Quenched free energy of a disordered Widom–Rowlinson chain

Two species share an infinite chain, one particle to a site, and unlike ones may not be neighbours. A step adds a site, with weight u or v for a particle of the first or second species, or w if it is empty. Steps are independently of type A with (u, v) = (4, 6) or B with (u, v) = (2, 3), equally likely, and w = 1 throughout. Bound γ = lim ⟨ln Z⟩/N = −βf per step.

Bounds are rounded outwards (lower ones down, upper ones up), as are the least and greatest ratios below. Gaps come from the printed numbers.

The state is the last site: empty, first or second species. From the old state (row) to the new (column), the transfer matrices are A = [1 4 6; 1 4 0; 1 0 6] and B = [1 2 3; 1 2 0; 1 0 3].

By Jensen, averaging Z itself bounds γ from above: (1/2)A + (1/2)B = [2 6 9; 2 6 0; 2 0 9]/2 has the characteristic polynomial 2λ³ − 17λ² + 27λ + 27 and top eigenvalue 5.7363, so γ ≤ 1.7469. Multiplying each type's matrix by some c > 0 only adds ⟨ln c⟩ to γ, but can improve this annealed bound (Morita). Annealing shifts the types' frequencies to 0.628 and 0.372, and c = (3, 5) counters that. It gives [8 22 33; 8 22 0; 8 0 33]/2, with eigenvalue 21.4730, and subtracting (1/2) ln 3 + (1/2) ln 5 leaves γ ≤ 1.7128. Such weights on runs of 2, 3 and 4 steps give 1.7127437, 1.7127434 and 1.7127433. From below, ln Z is convex in the entries' logarithms, so each entry may be replaced by its geometric mean: [1 2.8284 4.2426; 1 2.8284 0; 1 0 4.2426] has eigenvalue 5.4837, and γ ≥ 1.7017.

End the product of matrices with the column e = (2, 1, 2), which doesn't change γ. A step M after the k steps W multiplies Z by a weighted mean of the ratios of WMe's components to We's, whatever came earlier. So the mean logarithms of the least and greatest ratio bound γ.
k = 0: Ae = (18, 6, 14): 6 to 9; Be = (10, 4, 8): 4 to 5. So (1/2) ln 6 + (1/2) ln 4 ≤ γ ≤ (1/2) ln 9 + (1/2) ln 5, or 1.589 ≤ γ ≤ 1.904.
k = 1: AAe = (126, 42, 102): 7 to 51/7; ABe = (74, 26, 58): 37/9 to 13/3; BAe = (72, 30, 60): 36/5 to 15/2; BBe = (42, 18, 34): 21/5 to 9/2. So (1/4) ln 7 + (1/4) ln(37/9) + (1/4) ln(36/5) + (1/4) ln(21/5) ≤ γ ≤ (1/4) ln(51/7) + (1/4) ln(13/3) + (1/4) ln(15/2) + (1/4) ln(9/2), or 1.692 ≤ γ ≤ 1.743.
k = 2: AAAe = (906, 294, 738): 7 to 123/17; AABe = (526, 178, 422): 211/51 to 89/21; ABAe = (552, 192, 432): 96/13 to 276/37; ABBe = (318, 114, 246): 123/29 to 57/13; BAAe = (516, 210, 432): 7 to 36/5; BABe = (300, 126, 248): 62/15 to 21/5; BBAe = (312, 132, 252): 22/3 to 52/7; BBBe = (180, 78, 144): 72/17 to 13/3. So 1.701 ≤ γ ≤ 1.724.
k = 3: AAAAe = (6510, 2082, 5334): 347/49 to 889/123; AAABe = (3770, 1238, 3058): 4.143 to 619/147; AABAe = (3912, 1320, 3144): 660/89 to 7.451; AABBe = (2250, 774, 1794): 897/211 to 387/89; ABAAe = (3948, 1356, 3108): 113/16 to 259/36; ABABe = (2292, 804, 1788): 149/36 to 67/16; ABBAe = (2352, 840, 1824): 140/19 to 304/41; ABBBe = (1356, 492, 1044): 174/41 to 82/19; BAAAe = (3708, 1494, 3120): 249/35 to 65/9; BAABe = (2148, 882, 1792): 112/27 to 21/5; BABAe = (2232, 936, 1848): 52/7 to 231/31; BABBe = (1284, 546, 1056): 132/31 to 13/3; BBAAe = (2232, 936, 1812): 78/11 to 151/21; BBABe = (1296, 552, 1044): 29/7 to 46/11; BBBAe = (1332, 576, 1068): 96/13 to 89/12; BBBBe = (768, 336, 612): 17/4 to 56/13. The unrounded ratios give 1.707 ≤ γ ≤ 1.720.

Gaps are relative to the plain annealed bound's excess over the last row's midpoint, 0.0342.
k | sequences | γ ≥ | γ ≤ | gap | time
3 | 16 | 1.707 | 1.720 | 38% | <0.01 s
4 | 32 | 1.7092 | 1.7170 | 23% | <0.01 s
5 | 64 | 1.7107 | 1.7153 | 13% | <0.01 s
6 | 128 | 1.7115 | 1.7143 | 8.2% | <0.01 s
7 | 256 | 1.7120 | 1.7137 | 5.0% | <0.01 s
8 | 512 | 1.71233 | 1.71326 | 2.7% | <0.01 s
10 | 2,048 | 1.71259 | 1.71293 | 0.99% | 0.02 s
12 | 8,192 | 1.71269 | 1.71281 | 0.35% | 0.06 s
14 | 32,768 | 1.712725 | 1.712765 | 0.12% | 0.2 s
16 | 131,072 | 1.712737 | 1.712751 | 0.041% | 0.8 s
18 | 524,288 | 1.7127411 | 1.7127459 | 0.014% | 3 s

The periodic chain AB = [11 10 21; 5 10 3; 7 2 21] grows at 1.7151 per step, above γ. Long pure stretches, with eigenvalues 7.2090 and 4.2618, give 1.7125, below γ.